Electron capture from B⁴⁺ (n = 3) into N⁶⁺ (n = 4)

An electron in ℝ³ has H = −½Δ − 7/r_A − 5/r_B in atomic units, with A and B fixed R apart. In ξ = (r_A+r_B)/R and η = (r_B−r_A)/R, the level 4fδ of NB¹¹⁺ has axial angular momentum m = 2, no node in ξ and one node in η, and 5gδ has one more in η (the names are those of the united atom). How close do their energies E come for 9 ≤ R ≤ 14?

Bounds are rounded outwards (lower ones down, upper ones up). Percentages and the tables' bounds on the gap come from the printed numbers.

A's n = 4 parabolic state with n₁ = 0, n₂ = 1 has E ≈ −49/32 − 5/R − 30/(7R²) + 360/(49R³), and B's n = 3 state with n₂ = 0 has E ≈ −25/18 − 7/R + 252/(25R³). To order 1/R these uncertified curves meet at 2/(41/288) = 14.0, and with all their terms at 11.2. Their combinations have 1 + 0 = 1 or 2 nodes in η.

With E = −2p²/R², 2r_Ar_B(H−E) is the sum of X = −∂(ξ²−1)∂ + 4/(ξ²−1) + p²(ξ²−1) − 12Rξ on ξ > 1 and Y = −∂(1−η²)∂ + 4/(1−η²) + p²(1−η²) − 2Rη on |η| < 1. Both levels use X's lowest eigenvalue α, with Y's second or third β. Those never coincide, so 4fδ and 5gδ can't cross. As α + β grows with p and vanishes at a level, the level is above a trial energy exactly when α + β > 0 there. On Laguerre and Legendre series, X and Y are diagonal plus a sum of squares. Dropping the squares beyond a cut gives exact floors under α and β, and zeroing the coefficients beyond it gives ceilings.
At R = 11.387 and p = 11.387, 4fδ has α ≤ −84.396 and β ≤ 84.395, so α + β ≤ −0.001, and 5gδ has α ≥ −84.397 and β ≥ 84.400, so α + β ≥ 0.003. In Y, 129.7(1−η²) − 22.77η crests at η = −0.09 with the value 130.7, 46.3 above 4fδ's β ≈ 84.4, so the electron has to tunnel from B to A.

At 11.387, cuts at N Laguerre and L Legendre terms give:
N | L | 4fδ | 5gδ | apart by at least | time
2 | 10 | [−2.14, −1.99] | [−2.02, −1.98] | overlap | 7 ms
2 | 12 | [−2.012, −1.999] | [−2.007, −1.998] | overlap | 8 ms
3 | 14 | [−2.00022, −2.00002] | [−1.99998, −1.99988] | 0.00004 | 8 ms
3 | 16 | [−2.000063, −2.000038] | [−1.999920, −1.999894] | 0.000118 | 8 ms
4 | 16 | [−2.000043, −2.000040] | [−1.999900, −1.999896] | 0.00014 | 8 ms
4 | 18 | [−2.000041, −2.000040] | [−1.999898, −1.999897] | 0.000142 | 9 ms

From 9 to 14 the two trade places. The last column has each one's probability (uncertified) of being on B's side of the crest in Y's potential.
R | 4fδ | 5gδ | gap ≤ | on B
9 | [−2.162, −2.161] | [−2.135, −2.134] | 0.028 | >0.99, <0.01
11.36 | [−2.00143, −2.00142] | [−2.00114, −2.00113] | 0.00030 | 0.93, 0.07
11.38 | [−2.00039, −2.00038] | [−2.00023, −2.00022] | 0.00017 | 0.69, 0.31
11.387 | [−2.0000408, −2.0000407] | [−1.9998972, −1.9998971] | 0.000144 | 0.48, 0.52
11.395 | [−1.99967, −1.99966] | [−1.99950, −1.99949] | 0.00018 | 0.25, 0.75
11.41 | [−1.99899, −1.99898] | [−1.99873, −1.99872] | 0.00027 | 0.07, 0.93
14 | [−1.909, −1.908] | [−1.887, −1.886] | 0.023 | <0.01, >0.99

A table says nothing between its rows, but the product RE falls as R grows, by the virial theorem. So on a stretch [x, y] the gap is at least (y × 5gδ's floor at y − x × 4fδ's ceiling at x)/y. For instance,
on [13.85, 14], (13.85×1.912 − 14×1.887)/14 ≥ 0.00451;
on [13.71, 13.85], (13.71×1.916 − 13.85×1.892)/13.85 ≥ 0.00463;
on [13.57, 13.71], (13.57×1.92 − 13.71×1.898)/13.71 ≥ 0.00239;
on [11.38715, 11.38742], (11.38715×2.000033 − 11.38742×1.999877)/11.38742 ≥ 0.000108;
on [11.38688, 11.38715], (11.38688×2.000046 − 11.38715×1.99989)/11.38715 ≥ 0.000108;
on [11.38661, 11.38688], (11.38661×2.000059 − 11.38688×1.999903)/11.38688 ≥ 0.000108;
on [9.05, 9.17], (9.05×2.156 − 9.17×2.123)/9.17 ≥ 0.00478;
on [9, 9.05], (9×2.161 − 9.05×2.131)/9.05 ≥ 0.0180.
273 stretches prove a gap of at least 0.000100, 391 stretches (4.9 s) prove 0.000130, and 712 stretches (8.5 s) prove 0.000141. So the least gap is in [0.000141, 0.000144], which fixes it to 2.1%; its top end is 0.010% of B⁴⁺'s n = 3 binding energy.

The slopes of the two series differ by 2/R² − 8.57/R³ − 8.20/R⁴ = 0.00912 at R = 11.4. With that, Landau–Zener theory (no bound) gives even odds of capture in one passage at the radial speed π(0.000144)²/(2 ln 2 × 0.00912) = 5.2×10⁻⁶.